Ground-state bootstrap of a Kerr oscillator with one-photon driving

A bosonic mode a has, with no cut-off on the number of quanta,
  H = a†²a² − 3a†a − 0.5(a† + a) + 0.25(a†²a + a†a²).
Bound its lowest eigenvalue E₀ on both sides.

Bounds, including derived ones, are rounded outwards (lower ones down, upper ones up). Widths and growth factors come from the printed numbers, and keep two significant digits.

Means are taken in a ground state, averaged over complex conjugation, so they are real. The equation of motion is
  [a, H] = 2a†a² + 0.5a†a + 0.25a² − 3a − 0.5
For y(m, n) = ⟨a†ᵐaⁿ⟩, stationarity is the recursion
  2(m − n) y(m + 1, n + 1) + 0.25(m − 2n) y(m + 1, n) + 0.25(2m − n) y(m, n + 1) + (m − n)(m + n − 4) y(m, n) − 0.25n(n − 3) y(m, n − 1) + 0.25m(m − 3) y(m − 1, n) = 0
Some of its first cases, as ⟨[O, H]⟩ = 0, are
  O = a: 2⟨a†a²⟩ + 0.25⟨a²⟩ + 0.5⟨a†a⟩ − 3⟨a⟩ − 0.5 = 0
  O = a²: 4⟨a†a³⟩ + 0.5⟨a³⟩ + ⟨a†a²⟩ − 4⟨a²⟩ − 0.5⟨a⟩ = 0
  O = a†a²: 2⟨a†²a³⟩ + 0.75⟨a†²a²⟩ − ⟨a†a²⟩ + 0.5⟨a²⟩ − 0.5⟨a†a⟩ = 0
  O = a³: 6⟨a†a⁴⟩ + 0.75⟨a⁴⟩ + 1.5⟨a†a³⟩ − 3⟨a³⟩ = 0
No operator lowers the ground energy, so ⟨O†[H, O]⟩ ≥ 0:
  O = a: −2⟨a†²a²⟩ − 0.75⟨a†a²⟩ + 3⟨a†a⟩ + 0.5⟨a⟩ ≥ 0
  O = a†: 2⟨a†²a²⟩ + 0.75⟨a†a²⟩ + ⟨a†a⟩ + 0.5⟨a⟩ − 3 ≥ 0
  O = a†a: −0.25⟨a†a²⟩ + 0.5⟨a⟩ ≥ 0
  O = a²: −4⟨a†³a³⟩ − 1.5⟨a†²a³⟩ + 4⟨a†²a²⟩ + 0.5⟨a†a²⟩ ≥ 0
  O = a†²: 4⟨a†³a³⟩ + 1.5⟨a†²a³⟩ + 20⟨a†²a²⟩ + 6.5⟨a†a²⟩ + 8⟨a†a⟩ + 4⟨a⟩ − 8 ≥ 0

For a short certificate, H equals −4.17 + v†Gv, where the positive pivots of G's Gaussian elimination show that it is a sum of squares:
  v = (a†a, a, a†, 1), G = [1, 0.24136, 0.00864, −2.033; 0.24136, 0.062927, 0, −0.4909; 0.00864, 0, 0.003073, −0.01774; −2.033, −0.4909, −0.01774, 4.166927], pivots ≈ 1.0, 0.0047, 0.0021, 0.034
So E₀ ≥ −4.17.

By themselves, squares O†O with O above degree 2 add nothing, since their leading terms can't cancel. They count in the rows that impose both ⟨O†O⟩ ≥ 0 and ⟨O†[H, O]⟩ ≥ 0. The table has the least and greatest ⟨H⟩ that the constraints allow, for all O up to a degree, from exactly checked semidefinite duals. The width between them is relative to 1.51, the best upper bound's gain over the best coherent state, whose energy is about −2.609.

constraints | free moments | lower | upper | width | seconds
squares only | 8 | −4.1198 | none | — | 0.01
both, degree 2 | 7 | −4.11921 | −1.62 | 1.7 | 0.03
both, degree 3 | 10 | −4.11895 | −3.99 | 0.085 | 0.06
both, degree 4 | 13 | −4.11820359 | −4.068 | 0.033 | 0.09
both, degree 5 | 16 | −4.11820359 | −4.11820358 | 6.6×10⁻⁹ | 0.2

A trial state with 70 oscillator states gives E₀ ≤ −4.11820358. With constraints left out at degree 4, and a looser tolerance that alone can cost up to 2×10⁻⁸, each bound's distance from the opposite end of the best interval, [−4.11820359, −4.11820358], grows by the factor in brackets:

restriction | lower | upper
O above degree 2 only annihilates | −4.11895 (×75000) | −1.96 (×43)
O above degree 2 has at most one creation operator | −4.11820360 (×2.0) | −3.56 (×11)
⟨O†[H, O]⟩ ≥ 0 only to degree 3, stationarity kept | −4.11820359 (×1.0) | −4.044 (×1.5)
⟨O†O⟩ only to degree 3 | −4.11889 (×69000) | −4.00 (×2.4)

With ⟨H⟩ at most the trial state's energy, the constraints bound other means, beside uncertified values.

mean of | certified at degree 4 | an optimum with squares only
a†a | [1.89664, 1.89666] | 1.93
a†²a² | [1.79625, 1.79627] | 1.91
a† + a | [0.87367, 0.87368] | 0.77
a†² + a² | [0.10311, 0.10312] | 0.58

The best coherent state, rounded to a = 1.1, gives E₀ ≤ −2.600. On the Fock states |0⟩, |1⟩, |2⟩,
  H = [0, −0.5, 0; −0.5, −3, −0.25√2; 0, −0.25√2, −4],
and the vector (0.04, 0.33, 1) gives E₀ ≤ −4.11818. The ratio ⟨a†²a²⟩/⟨a†a⟩² is in [0.4993, 0.4994], so the number distribution is narrower than Poisson's.